Gap of an XYZ ferromagnet at its factorizing field on the triangular lattice

Spins ½ sit on the triangular lattice (each site has 6 neighbours). H sums a term h over the bonds: P + 2Q, where P projects on 3|↑↑⟩ − 5|↓↓⟩ and Q on the singlet. Bound the least nonzero level Δ in the limit of large tori.

All bounds are rounded outwards (lower ones down, upper ones up). The percentage width comes from the printed bounds.

In Pauli matrices, h = 3/4 − (49/68)XX′ − (19/68)YY′ − (1/4)ZZ′ − (2/17)(Z + Z′). The two uniform products of |↑⟩ ± (√15/5)|↓⟩ have zero energy, and overlap by 1/4 per site.

Upper bounds. Call one ground state's spin 0 and the orthogonal spin 1. Then h gives 01 the energy 49/34 and 11 the energy 2/17, with amplitude −19/34 for 01 ↔ 10 and −√15/17 for 01 ↔ 11. Waves of a few flips become orthogonal to both ground states on large tori. One flip spread evenly over all sites costs 6 × 15/17 = 90/17. The normalized uniform waves of one flip and two on bonds have the matrix [[90/17,−6√5/17], [−6√5/17,209/17]], whose lowest level gives Δ ≤ 5.21. Bloch waves of all configurations within 1, 2 moves of one flip (4, 21 per cell, 0.02 s) give 5.21, 5.20, and 98.3% of the best one's weight is on single flips. Allowing up to 5 moves gains nothing in the first 3 digits.

Lower bounds come from H² ≥ γH. In H², products of disjoint bonds are ≥ 0, and adjacent ones obey {h,h′} ≥ −c(h + h′), with c set by the worse parity sector of three spins:
on ↓↑↑, ↑↓↑, ↑↑↓, ↓↓↓: h + h′ = [[43,−34,0,−15], [−34,68,−34,0], [0,−34,43,−15], [−15,0,−15,50]]/34, {h,h′} = [[612,−1462,1381,−885], [−1462,2312,−1462,1020], [1381,−1462,612,−885], [−885,1020,−885,1250]]/1156, c = 0.5260 ≤ 0.526
Also h ≤ h² ≤ 2h. So each bond is left with γ = 1 − 10 × 0.526 ≈ −4.3, which proves nothing.

Knabe's argument squares the star of bonds at each site, which counts each adjacent pair once and each h² twice. The star of 6 has gap ≥ 1.152. Then each bond is left with γ = 1.152 + 1.152 − 2, and Δ ≥ 0.304.
The triangles of bonds have gap 26/17. Square each instead, correct the count of h², and pay c for the adjacent pairs left over. Then each bond is left with γ = 2 × 26/17 − 2 − 6 × 0.526 ≈ −2.1, which proves nothing.

A semidefinite program instead splits H² − γH, sharing out its nearby products and each P and Q among clusters so that every cluster's operator is ≥ 0:
clusters added | shapes so far | unknown weights | Δ ≥ | seconds
three connected sites | 3 | 6 | 0.965 | 0.03
a site with its neighbours and all their mutual bonds | 4 | 19 | 4.90 | 0.2
all connected sets of 4 | 11 | 71 | 4.90 | 0.2
all connected sets of 5 | 33 | 377 | 5.07 | 0.8
Without the products of disjoint bonds, the last row would give 2.35.

So 5.07 ≤ Δ ≤ 5.20, a width of 2.5% of the upper bound.